Quantum Max Cut on a graph with 8 vertices and 11 edges

On 8 qubits, hᵢⱼ = (1 − SWAPᵢⱼ)/2 projects on a singlet. Bound the top eigenvalue λ of Σ hᵢⱼ over the 11 edges 1–2, 1–3, 2–3, 2–4, 3–4, 4–5, 5–6, 5–7, 6–7, 6–8, 7–8.

Bounds are rounded outwards (lower ones down, upper ones up). Percentages come from the printed bounds, and the share of λ that the matching achieves is rounded down.

Any state's score bounds λ from below. A maximum cut, {1,4,6,7} | {2,3,5,8}, misses 2–3, 6–7, and scores 9/2 as a product state. Singlets on the matching 1–3, 2–4, 5–7, 6–8 leave 1/4 on the other edges, and score 4 + 7/4 = 5.75.

From above, a star of d edges has Σh ≤ (d+1)/2, so the positive parts of 2⟨h⟩ − 1 form a fractional matching. Its dual, yᵢ + yⱼ ≥ 1 with y = 1/2 on every vertex, gives λ ≤ (11 + 4)/2 = 7.5.

Squares of Hermitian operators are nonnegative, and expand by h² = h and {hᵢⱼ, hᵢₖ} = (hᵢⱼ + hᵢₖ − hⱼₖ)/2. Images are under the 8 symmetries generated by (6 7), (2 3) and (1 8)(2 6)(3 7)(4 5).
  (5 − 3(h₂₄ + h₃₄) − h₄₅)² = 25 − 15(h₂₄ + h₃₄) − 6h₄₅ − 4.5h₂₃ − 1.5(h₂₅ + h₃₅), weight 4, 2 images
  (7 − 4(h₂₄ + h₃₄) − 2h₄₅)² = 49 − 28(h₂₄ + h₃₄) − 16h₄₅ − 8h₂₃ − 4(h₂₅ + h₃₅), weight 3, 2 images
  (3 − 2(h₁₂ + h₁₃ + h₂₃))² = 9 − 6(h₁₂ + h₁₃ + h₂₃), weight 24, 2 images
The weighted sum is ≥ 0, with constant 2×4×25 + 2×3×49 + 2×24×9 = 926. Dropping non-edges, each coefficient of −h should reach 144:
  1–2, 1–3, 6–8, 7–8: 24×6 = 144
  2–3, 6–7: 4×4.5 + 3×8 + 24×6 = 186
  2–4, 3–4, 5–6, 5–7: 4×15 + 3×28 = 144
  4–5: 2×4×6 + 2×3×16 = 144
So λ ≤ 926/144 < 6.4306.

Diagonalization certifies 6.33859 ≤ λ ≤ 6.33860. Measured from the lower end, the stars are 18% off and these squares 1.5%. At level k of a hierarchy, a semidefinite program finds the best sum of squares of degree-k polynomials in Paulis or swaps:
  Pauli level 1 (10 moments): λ ≤ 8.0001, 26% off
  swap level 1 (59 moments): λ ≤ 6.33906, 0.0074% off
  Pauli level 2 (59 moments): λ ≤ 6.33868, 0.0014% off
  swap level 1 plus products of two edges (100 moments): λ ≤ 6.33860, <0.001% off

Total spin 4 scores 0. For each lower total spin S, the top eigenvalue, and its bound from swap level 1 with ⟨hS²⟩ = S(S+1)⟨h⟩ imposed:
  S = 3, irrep [7,1], dimension 8 − 1 = 7: x/2 ≈ 2.452, where x³ − 8x² + 16x − 4 = 0; bound 2.490
  S = 2, irrep [6,2], dimension 28 − 8 = 20: 4.319; bound 4.503
  S = 1, irrep [5,3], dimension 56 − 28 = 28: 5.556; bound 5.769
  S = 0, irrep [4,4], dimension 70 − 56 = 14: 6.339; bound 6.339
Only S = 0 has a bound reaching λ.

By the printed squares alone, the matching achieves 5.75/6.4306 ≥ 89.4% of λ.